Quantum energy of scalar vibrations on the triakis triangular lattice at T = 1/2

The infinite triakis triangular lattice has sites A, B and C in each cell (r₁,r₂). The bonds are A–B, A–B(−1,0), A–B(0,−1), B–B(1,0), B–B(0,1), B–B(1,−1), B–C, B–C(−1,0), B–C(0,−1) and their translates, where a bare letter means cell 0. Each site has one displacement u, with mass 1. Bonds have energy ½κ(u − u′)², with κ = 1 on every bond. With ħ and Boltzmann's constant 1, bound W, the excess of the quantum over the classical mean energy per mode.

Bounds are rounded outwards (lower ones down, upper ones up), and the gaps between them come from the printed numbers.

W is the mean of g = T(y coth y − 1), y = √x, over the eigenvalues x = ω² of D, the matrix of force constants. As a sum of 2Tx/(x + ν²) over Matsubara frequencies ν, g(x) has derivatives of alternating sign. The absolute entries of D map the site weights (1, 4, 1) to (15, 78, 15), at most 39/2 times as much, so x ≤ 39/2.

Summing the squares in a row of Dᵏ gives the diagonal of D²ᵏ.
At A and C, D²: 3² + 3×1² = 12; D⁴: 3×13² + 12² + 6×2² + 15×1² = 690; D⁶: 3×155² + 75² + 3×44² + 3×30² + 6×20² + 3×14² + 6×13² + 12×3² + 9×2² + 18×1² = 90372.
At B, D²: 12² + 12×1² = 156; D⁴: 156² + 6×20² + 6×13² + 12×2² + 18×1² = 27816; D⁶: 2070² + 6×341² + 6×155² + 6×58² + 6×44² + 6×26² + 12×20² + 24×3² + 6×2² + 18×1² = 5167650.

For k = 0, 1, …, the moments mₖ = ⟨xᵏ⟩ begin 1, 6, 60, 740, 9732, 130936, 1782798, 24480644. The means of (39/2 − x)xᵏ begin 27/2, 57, 430, 4698, 58838, 770454.

A Gauss, Radau or Lobatto rule replaces the spectrum by a few weighted nodes with the same moments up to order K, fixing none, one or both ends of x's range as nodes. The others are the roots of a polynomial that is orthogonal under the weight which vanishes at those ends. The rule integrates a Hermite interpolant of g, whose remainder has one sign, so rules with a node at 0 give lower bounds and the others upper bounds.
K = 1: Lobatto gives (9/13) g(0) + (4/13) g(39/2), so W ≥ 0.525.
   Gauss gives g(6), so W ≤ 0.744.
K = 2: Radau gives (2/5) g(0) + (3/5) g(10), so W ≥ 0.652.
   Radau gives (243/275) g(38/9) + (32/275) g(39/2) ≈ 0.4963 + 0.1988, so W ≤ 0.696.
K = 3: Lobatto gives (852/2795) g(0) + 0.6320 g(430/57) + 0.06321 g(39/2) ≈ 0 + 0.559 + 0.108, so W ≥ 0.667.
   Gauss, from the roots of 6x² − 95x + 210, gives 0.6822 g((95 − √3985)/12) + 0.3178 g((95 + √3985)/12) ≈ 0.259 + 0.419, so W ≤ 0.678.
K = 4: Radau, from the roots of 105x² − 1749x + 4540, gives (173/2270) g(0) + 0.6276 g(3.217) + 0.296204 g(13.4400) ≈ 0 + 0.28107 + 0.39556, so W ≥ 0.67663.
   Radau, from the roots of 2556x² − 38913x + 82886, gives 0.66590 g(2.5608) + 0.324750 g(12.6634) + 0.009351 g(39/2) ≈ 0.24511 + 0.41639 + 0.01598, so W ≤ 0.67748.
K = 5: Lobatto, from the roots of 41443x² − 666813x + 1614568, gives 0.05110 g(0) + 0.63795 g(2.9693) + 0.306881 g(13.1206) + 0.0040652 g(39/2) ≈ 0 + 0.266851 + 0.403152 + 0.006946, so W ≥ 0.67694.
   Gauss, from the roots of 173x³ − 4119x² + 27071x − 43306, gives 0.61215249 g(2.3681615) + 0.12933258 g(7.6830706) + 0.25851493 g(13.758016) ≈ 0.210426 + 0.115986 + 0.350758, so W ≤ 0.67717.
K = 6: Radau, from the roots of 43306x³ − 1185003x² + 9340375x − 17495712, gives 0.02899 g(0) + 0.63410363 g(2.7162531) + 0.132961734 g(10.5526152) + 0.20394456 g(14.094615) ≈ 0 + 0.24566251 + 0.15013316 + 0.28128026, so W ≥ 0.677075.
   Radau, from the roots of 1608817x³ − 34557879x² + 194704678x − 281222292, gives 0.561482 g(2.24624) + 0.152563 g(5.78713) + 0.2841934 g(13.44693) + 0.0017611 g(39/2) ≈ 0.184227 + 0.110236 + 0.379654 + 0.003009, so W ≤ 0.677126.

Gaps are relative to the last row's midpoint, W ≈ 0.677.
K | W ≥ | W ≤ | gap/W
6 | 0.677075 | 0.677126 | 0.0075%
7 | 0.6770815 | 0.6770897 | 0.0012%
8 | 0.6770864 | 0.6770882 | 0.00027%
9 | 0.67708708 | 0.67708755 | 6.9×10⁻⁵%
These rules and 20 exact moments took 0.06 s. The Wigner–Kirkwood series begins 1 − 2/3 + 148/189 − 1622/1575 ≈ 0.08656, with growing terms from the second on. Over a range of T, K = 8 gives:
T | W ≥ | W ≤
2 | 0.240290 | 0.240291
1 | 0.435126 | 0.435127
1/2 | 0.677086 | 0.677089
1/4 | 0.88033 | 0.88057
1/8 | 1.0010 | 1.0027

The derivatives of √x and ln x alternate too, so the K = 9 rules put the zero-point energy per mode at 1.1240 ≤ ⟨ω⟩/2 ≤ 1.1275. For the classical free energy T⟨ln(ω/T)⟩ they give only the upper bound 0.7091, since the lower rule has a node at ω = 0.